Density-matrix conditions for a 10-site piece of the square lattice in the attractive Hubbard model

The sites, with one orbital each, lie on a square grid:

 1   2
 3   4   5
     6   7   8
         9  10

The 12 nearest-neighbour bonds are 1–2, 3–4–5, 6–7–8, 9–10, 1–3, 2–4, 4–6, 5–7, 7–9 and 8–10. The Hamiltonian is H = −Σ tᵢⱼhᵢⱼ + U Σ nᵢ↑nᵢ↓, where hᵢⱼ = Σσ (c†ᵢσ cⱼσ + h.c.) hops along a bond. The hopping tᵢⱼ is 0.5 on 4–5, 4–6, 5–7 and 6–7, and 1 on the other bonds, with U = −4.

We bound E₀, the lowest energy of this finite lattice model with 10 electrons and any spin, by minimizing ⟨H⟩ under conditions that every two-electron density matrix obeys. The dual solutions are verified in interval arithmetic.

Bounds are rounded outwards (lower ones down, upper ones up, after a tiny safety margin that can shift even round values). Gaps, gains and their percentages come from the printed numbers.

The one-electron levels are ±2.136, ±2, ±0.662 and 0 (four times), so 10 free electrons leave an open shell, with four in the four orbitals at 0. The best determinant found gives E₀ ≤ −23.777 and a Lanczos vector of spin 0 over 63,504 determinants gives E₀ ≤ −24.559, a correlation energy of 0.782.

Averaged over spin rotations and the 16 permutations of the sites that preserve H, the one- and two-electron density matrices have 495 distinct entries, which fix ⟨H⟩ and are tied by ⟨Σnᵢ⟩ = 10 and ⟨c†c(Σnᵢ − 10)⟩ = 0. Condition D asks for ⟨A†A⟩ ≥ 0 for every combination A of products cc, which gives blocks of 55 singlet and 45 triplet pairs. Alone, it lets all 45 electron pairs take the ground state of two electrons with the one-body terms divided by 9. That energy is at least −4.0258 for a singlet and −0.4596 for a triplet, so E₀ ≥ 45×(−4.0258) = −181.1610.

Q does the same for c†c†, and G for c†c less a constant, with 100 charge and 100 spin operators. T1 and T2 ask for ⟨A†A + AA†⟩ ≥ 0 with A made of ccc or of c†cc, in which three-electron terms cancel; T2 has 1000 spin-½ and 450 spin-3/2 operators. Symmetry splits the blocks further.

conditions | largest block | seconds | E₀ ≥ | gap/correlation energy
DQ | 19 | 0.3 | −180.001 | 19877%
DG | 28 | 0.7 | −24.994 | 56%
DQG | 28 | 0.9 | −24.905 | 44%
DQG + T1 | 74 | 2.2 | −24.779 | 28%
DQG + T2 terms within a bond | 28 | 0.7 | −24.905 | 44%
DQG + T2 terms on any two sites | 76 | 1.1 | −24.717 | 20%
DQG + T1 + T2 | 226 | 30 | −24.637 | 10%

The optima found violate the missing conditions by these lowest eigenvalues, for A with a unit vector of coefficients over distinct products of spin orbitals.

optimum | Q (singlet, triplet) | G (charge, spin) | T1 (spin ½, 3/2) | T2 (spin ½, 3/2)
D | −0.83, −0.83 | −7.3, −7.4 | −1.6, −1.4 | −7.4, −7.4
DQ | imposed | −1.2, −4.0 | −0.50, −0.50 | −4.0, −4.0
DG | −0.12, −0.021 | imposed | −0.13, −0.091 | −0.18, −0.074
DQG | imposed | imposed | −0.11, −0.064 | −0.15, −0.057
DQG + T1 | imposed | imposed | imposed | −0.058, −0.023

A most violated T2 operator at the DQG optimum has 0.05%, 36.88% and 63.07% of its weight on one, two and three sites. Of the 0.268 that T1 and T2 gain together, T1 alone brings 47% and T2 within bonds 0%. Taking one block out of DQG lowers its unrounded bound by 155.095 for G's spin block, 0.122 for G's charge block, 0.079 for D's singlets and 0.079 for Q's singlets, and by under 0.001 for D's triplets or Q's triplets. Some of the uncertified optimal moments compare with the symmetry-averaged trial state's as follows.

moment | DQ | DQG | all five | trial state
⟨n₂⟩ | 1.000 | 1.000 | 1.001 | 1.000
⟨n₅⟩ | 1.000 | 1.000 | 0.998 | 1.000
⟨n₁↑n₁↓⟩ | 4.500 | 0.427 | 0.423 | 0.423
⟨n₂↑n₂↓⟩ | 4.500 | 0.430 | 0.427 | 0.426
⟨n₄↑n₄↓⟩ | 4.500 | 0.418 | 0.411 | 0.412
⟨n₅↑n₅↓⟩ | 4.500 | 0.470 | 0.469 | 0.474
⟨h₁₂⟩ | 0.000 | 0.852 | 0.843 | 0.838
⟨h₂₄⟩ | 0.000 | 0.760 | 0.762 | 0.767
⟨h₄₅⟩ | 0.000 | 0.525 | 0.482 | 0.423
⟨S₁·S₂⟩ | 0.000 | −0.047 | −0.051 | −0.052
⟨S₂·S₄⟩ | 0.000 | −0.038 | −0.043 | −0.046
⟨S₄·S₅⟩ | 0.000 | −0.015 | −0.017 | −0.015
natural occupation 4 | 1.000 | 1.000 | 1.003 | 1.000
natural occupation 5 | 1.000 | 1.000 | 1.003 | 1.000
natural occupation 6 | 1.000 | 1.000 | 1.001 | 1.000
natural occupation 7 | 1.000 | 1.000 | 0.998 | 1.000

As the electron number N varies, the first three rungs give these lower bounds.

N | best determinant | trial spin | E₀ ≤ | DQ | DG | DQG | last gap/correlation energy
6 | −15.300 | 0 | −16.207 | −61.207 | −16.544 | −16.452 | 27%
7 | −16.569 | 1/2 | −17.418 | −85.096 | −18.768 | −18.670 | 147%
8 | −19.967 | 0 | −20.559 | −112.994 | −20.908 | −20.824 | 45%
9 | −20.660 | 1/2 | −21.465 | −144.815 | −22.979 | −22.890 | 177%
10 | −23.777 | 0 | −24.559 | −180.001 | −24.994 | −24.905 | 44%
11 | −24.660 | 1/2 | −25.465 | −148.815 | −26.975 | −26.890 | 177%
12 | −27.967 | 0 | −28.559 | −120.994 | −28.924 | −28.824 | 45%